Ising network of five spins with a uniform cavity mode

With Pauli matrices X, Y, Z, and no cut-off on the quanta, whose energy is the unit,
H = h + a†a + gV(a + a†), g = 0.2,
h = 0.5(X₁ + X₂ + X₃ + X₄ + X₅) − 0.5(Z₁Z₂ + Z₁Z₄ + Z₂Z₃ + Z₂Z₅ + Z₃Z₄ + Z₃Z₅ + Z₄Z₅),
V = Z₁ + Z₂ + Z₃ + Z₄ + Z₅.
Enclose the lowest energy E.

Bounds are rounded outwards (lower ones down, upper ones up). Gaps come from the printed numbers.

h has the lowest level −3.9886. With |A|² = A†A, dropping |a + gV|² leaves h − 0.04V² ≥ −4.884, where
V² = 5 + 2(Z₁Z₂ + Z₁Z₃ + Z₁Z₄ + Z₁Z₅ + Z₂Z₃ + Z₂Z₄ + Z₂Z₅ + Z₃Z₄ + Z₃Z₅ + Z₄Z₅).
The bound ignores the commutators
C = [h, V] = −i(Y₁ + Y₂ + Y₃ + Y₄ + Y₅),
D = [V, C] = −2(X₁ + X₂ + X₃ + X₄ + X₅),
C†C = 5 + 2(Y₁Y₂ + Y₁Y₃ + Y₁Y₄ + Y₁Y₅ + Y₂Y₃ + Y₂Y₄ + Y₂Y₅ + Y₃Y₄ + Y₃Y₅ + Y₄Y₅).

Eigenstates have ⟨[H, Va]⟩ = ⟨(C − V)a − gV²⟩ = 0. Adding cg times this and its adjoint turns the square into |a + g(1 − c)V − gcC|², and leaves h − g²[(1 + c²)V² − c(1 − c)D + c²C†C]. Its lowest level, a lower bound on E for any c, is at least −4.882 at c = 0.02, −4.882 at 0.03, −4.881 at 0.05, −4.884 at 0.1 and −4.892 at 0.15 (near the best of eleven values tried, 8 ms in all). For c = 0.05 the operator is
h − 0.0401V² + 0.0019D − 0.0001C†C = −0.201 + 0.4962(X₁ + X₂ + X₃ + X₄ + X₅) − 0.0002(Y₁Y₂ + Y₁Y₃ + Y₁Y₄ + Y₁Y₅ + Y₂Y₃ + Y₂Y₄ + Y₂Y₅ + Y₃Y₄ + Y₃Y₅ + Y₄Y₅) − 0.5802(Z₁Z₂ + Z₁Z₄ + Z₂Z₃ + Z₂Z₅ + Z₃Z₄ + Z₃Z₅ + Z₄Z₅) − 0.0802(Z₁Z₃ + Z₁Z₅ + Z₂Z₄).

The adiabatic bound works with the coordinate q = (a + a†)/2 instead. The zero-point energy of an oscillator of frequency κ gives a†a ≥ (1 − κ²)q² − (1 − κ)/2, and what is left can be minimized at each q. The lowest level of h + 0.4qV is concave in q, so it lies above its chords, and its slope is at most 2 in size. At q = 0, ±0.2, …, ±1.2 it is at least −3.989, −4.337, −4.712, −5.09, −5.47, −5.853, −6.237. With κ = 0.25 the worst piece is −3.933 − 1.92q + 0.9375q² − 0.375, at q ≈ 1.024, so E ≥ −5.292. A finer and wider grid gives −5.291 at κ = 0.25, and a coherent state at q = 0.95 gives E ≤ −4.853.

Ritz gives −4.534 with 1 quantum, −4.746 with 2, −4.8527 with 4 and −4.8613214 with 8. From below, E ≥ x if every 32×32 pivot Fₙ = h + n − x − (n + 1)g²VFₙ₊₁⁻¹V is positive, where a completed square shows Fₙ ≥ n/2 for large n. With that and Ritz at 18 quanta, E is in [−4.8613263, −4.8613262] (30 ms). Relative to the shift from h's level (≈ 0.873) the gaps are 2.6% (square), 2.3% (commutator) and 49% (adiabatic).

uncertified means | h | V² | D | C†C
lowest level at c = 0 | −3.96 | 22.97 | 3.21 | 3.96
at c = 0.05 | −3.96 | 23.01 | 3.18 | 3.99
Ritz state, with ⟨a†a⟩ ≈ 0.90 | −3.94 | 23.24 | 2.94 | 4.59

As g varies, with the lower bounds on the left:
g | square | commutator (c) | adiabatic (κ) | E | coherent state
0.05 | −4.043 | −4.043 (0.05) | −4.214 (0.75) | [−4.040, −4.039] | −4.020
0.1 | −4.208 | −4.206 (0.05) | −4.501 (0.55) | [−4.198, −4.197] | −4.180
0.15 | −4.486 | −4.484 (0.05) | −4.853 (0.35) | [−4.469, −4.468] | −4.457
0.2 | −4.884 | −4.881 (0.05) | −5.291 (0.25) | [−4.862, −4.861] | −4.853
0.3 | −6.055 | −6.051 (0.05) | −6.497 (0.1) | [−6.030, −6.029] | −6.023
0.4 | −7.738 | −7.733 (0.03) | −8.195 (0.05) | [−7.713, −7.712] | −7.708